Young-diagram inequalities for an SU(3) strip with three sites, one triangle and one pentagon per cell

For each n ∈ ℤ, the sites aₙ, bₙ and cₙ have three states (colours), P swaps two sites, and

H = Σₙ [P(aₙ, bₙ) + P(aₙ, cₙ) + P(cₙ, aₙ₊₁) + P(bₙ, bₙ₊₁) + P(cₙ, cₙ₊₁)].

Bound the ground-state energy per cell, e, in exact rationals.

Bounds and percentage ranges are rounded outwards (lower ends down, upper ends up), but values after ≈ are rounded to the nearest. The gap and percentages come from the printed bounds.

Averaged over n, let x = ⟨P(aₙ, bₙ)⟩, y = ⟨P(aₙ, cₙ) + P(cₙ, aₙ₊₁)⟩/2, z = ⟨P(bₙ, bₙ₊₁)⟩ and u = ⟨P(cₙ, cₙ₊₁)⟩, so that e = x + 2y + z + u. A block here is two groups of sites, with one coupling inside each and one between them. The sum P(A) of all swaps in a group equals Σ(column − row) over the boxes of its Young diagram, which has at most three rows and is written by row lengths. The swaps across are P(A; B) = P(A ∪ B) − P(A) − P(B), and α⊗β → γ gives the diagrams of A, B and A ∪ B. A block's lowest level, averaged over its images under the lattice's symmetries, is a linear inequality on the means, and a linear program combines these.

Single bonds give x ≥ −1, y ≥ −1, z ≥ −1 and u ≥ −1, so e ≥ −1 − 2 − 1 − 1 = −5. Such blocks of three gain nothing in x, y, z and u alone.

Blocks of four sites:
- P(c₁, b₂, c₂; a₂) is least for [21]⊗[1] → [211], at −2 − 0 = −2, so x + 2y ≥ −2 (the last optimum had −3).
- P(b₁, a₂, b₃; b₂) is least for [21]⊗[1] → [211], at −2 − 0 = −2, so x + 2z ≥ −2 (was −3).
- P(c₁, a₂, c₃; c₂) is least for [21]⊗[1] → [211], at −2 − 0 = −2, so y + 2u ≥ −2 (was −3).
- P(c₁, a₂, a₃; c₂) is least for [21]⊗[1] → [211], at −2 − 0 = −2, so 2y + u ≥ −2 (was −3).
Then e = (1/2)(x + 2y) + (1/2)(x + 2z) + (1/3)(y + 2u) + (1/3)(2y + u) ≥ −1 − 1 − 2/3 − 2/3 = −10/3 ≈ −3.3333. An optimal point is x = −2/3, y = −2/3, z = −2/3, u = −2/3.

Blocks of five sites:
- P(c₁, a₂, a₃, c₃; c₂) is least for [22]⊗[1] → [221], at −2 − 0 = −2, tied with [31]⊗[1] → [311], so y + u ≥ −1 (was −4/3).
Then e = (1/2)(x + 2y) + (1/2)(x + 2z) + (y + u) ≥ −1 − 1 − 1 = −3. An optimal point is x = −1, y = −1/2, z = −1/2, u = −1/2. Such blocks of six gain nothing in x, y, z and u alone.

Bring in the uncoupled p = ⟨P(bₙ, cₙ) + P(cₙ, bₙ₊₁)⟩/2, q = ⟨P(aₙ, bₙ₊₁) + P(bₙ, aₙ₊₁)⟩/2, r = ⟨P(bₙ, cₙ₊₁) + P(cₙ, bₙ₊₂)⟩/2 and t = ⟨P(bₙ, bₙ₊₂)⟩, which must cancel in the end:
- 4P(b₁, c₁, c₂, b₃; a₂, b₂) + P(b₁, c₁, c₂, b₃) + 7P(a₂, b₂) is least for [211]⊗[11] → [222], at 4(−3 + 2 + 1) + (−2) + 7×(−1) = −9, tied with [22]⊗[2] → [222], [31]⊗[11] → [321] and [4]⊗[11] → [411], so 7x + 8y + 8z + u + 10p + 8q + 2r + t ≥ −9.
- 3P(c₁, b₂, c₂; a₂) − P(c₁, b₂, c₂) is least for [21]⊗[1] → [211], at 3(−2 − 0) − 0 = −6, tied with [3]⊗[1] → [31], so 3x + 6y − u − 2p ≥ −6.
- 2P(b₁, a₂; b₂) − P(b₁, a₂) is least for [11]⊗[1] → [111], at 2(−3 + 1) − (−1) = −3, tied with [2]⊗[1] → [21], so 2x + 2z − q ≥ −3.
- 3P(b₁, a₂, b₃; b₂) − P(b₁, a₂, b₃) is least for [21]⊗[1] → [211], at 3(−2 − 0) − 0 = −6, tied with [3]⊗[1] → [31], so 3x + 6z − 2q − t ≥ −6.
- P(b₁, b₂, a₃; b₃) is least for [21]⊗[1] → [211], at −2 − 0 = −2, so x + z + t ≥ −2.
- −3P(c₁, a₂, c₂; b₁, b₃) + P(c₁, a₂, c₂) + 3P(b₁, b₃) is least for [111]⊗[11] → [221], at −3(−2 + 3 + 1) + (−3) + 3×(−1) = −12, tied with [21]⊗[11] → [32] and [3]⊗[2] → [5], so 2y + u − 6p − 6q − 6r + 3t ≥ −12.
- −3P(b₁, b₂, b₃; c₁) + P(b₁, b₂, b₃) is least for [111]⊗[1] → [211], at −3(−2 + 3) + (−3) = −6, tied with [21]⊗[1] → [31] and [3]⊗[1] → [4], so 2z − 6p − 3r + t ≥ −6.
Then e = (39/1169)(7x + 8y + 8z + u + 10p + 8q + 2r + t) + (255/2338)(3x + 6y − u − 2p) + (262/3507)(2x + 2z − q) + (611/7014)(3x + 6z − 2q − t) + (100/3507)(x + z + t) + (1254/1169)(y + u) + (1/334)(2y + u − 6p − 6q − 6r + 3t) + (19/1169)(2z − 6p − 3r + t) ≥ −351/1169 − 765/1169 − 262/1169 − 611/1169 − 200/3507 − 1254/1169 − 6/167 − 114/1169 = −10397/3507 ≈ −2.9646. An optimal point is x = −2323/3507, y = −743/1169, z = −2/3, u = −426/1169, p = 659/2338, q = 1199/3507, r = 898/1169, t = −2353/3507.

All two-group blocks of up to six among seven consecutive sites (ordered a₁, b₁, c₁, a₂, …), with 13 unknowns, give e ≥ −2.9492 from 12 inequalities, a separate certificate that is not printed. The uncoupled p, q, r and t were picked with hindsight, by trying subsets of the means in this program's certificate.

From above, take products of antisymmetrized blocks. A swap is −1 inside one, and between blocks its mean is the chance of equal colours. Periods of 1, 2, 3 and 4 cells were searched.
- Single sites, repeated every two cells: give colour 1 to a₁, a₂, colour 2 to b₁, c₁ and colour 3 to b₂, c₂. Then x = 0, y = 0, z = 0 and u = 0, so e ≤ 0.
- Pairs, repeated every two cells: antisymmetrize a₂b₂ in colours {1, 2} and c₂a₃ in colours {1, 2}; give colour 3 to b₁, c₁. Then x = (0 − 1)/2 = −1/2, y = (2×0 − 1 + 1/2)/4 = −1/8, z = 0 and u = 0, so e ≤ −3/4 = −0.75.
- Up to three sites, repeated every two cells: antisymmetrize b₁a₂b₂ in a singlet and c₂a₃c₃ in a singlet. Then x = (1/3 − 1)/2 = −1/3, y = (2×1/3 − 2×1)/4 = −1/3, z = (−1 + 1/3)/2 = −1/3 and u = (1/3 − 1)/2 = −1/3, so e ≤ −5/3 ≈ −1.6667.

Numerically, weighted clusters of 9 sites certify e ≥ −2.651 (0.6 s for the best cluster tried), and a matrix-product state of bond dimension 32 certifies e ≤ −2.345 (4 s). The gap between the rational bounds −2.9492 (from all two-group blocks) and −5/3 is 1.28, about 32% of the best upper bound's depth below the infinite-temperature energy of 5/3. By the numerical bounds, the rational lower bound's own error is 23 to 48% of that gap.

The matrix-product state has x = −0.5309, y = −0.5114, z = −0.4686, u = −0.3227, p = 0.3777, q = 0.1578, r = 0.3413 and t = 0.3864 (uncertified). Its excess over −10397/3507, which includes its own error, is the sum of each inequality's slack times its multiplier:

inequality | slack | multiplier | product
7x + 8y + 8z + u + 10p + 8q + 2r + t ≥ −9 | 3.2294 | 39/1169 | 0.1077
3x + 6y − u − 2p ≥ −6 | 0.9062 | 255/2338 | 0.0988
2x + 2z − q ≥ −3 | 0.8432 | 262/3507 | 0.0630
3x + 6z − 2q − t ≥ −6 | 0.8937 | 611/7014 | 0.0779
x + z + t ≥ −2 | 1.3869 | 100/3507 | 0.0395
y + u ≥ −1 | 0.1659 | 1254/1169 | 0.1780
2y + u − 6p − 6q − 6r + 3t ≥ −12 | 6.5529 | 1/334 | 0.0196
2z − 6p − 3r + t ≥ −6 | 2.1591 | 19/1169 | 0.0351

These products, from the rounded means, add up to 0.6196.

With coupling J on the u bonds, e = x + 2y + z + Ju. Keep to coupled pairs. Other blocks then matter too:
- 2P(c₁, c₂; a₂) − P(c₁, c₂) is least for [11]⊗[1] → [111], at 2(−3 + 1) − (−1) = −3, tied with [2]⊗[1] → [21], so 4y − u ≥ −3.

J | optimal x, y, z, u | e ≥
0 to 1 | −2/5, −4/5, −4/5, −1/5 | −14/5 − (1/5)J
1 to 2 | −1, −1/2, −1/2, −1/2 | −5/2 − (1/2)J
2 to 4 | −1, 0, −1/2, −1 | −3/2 − J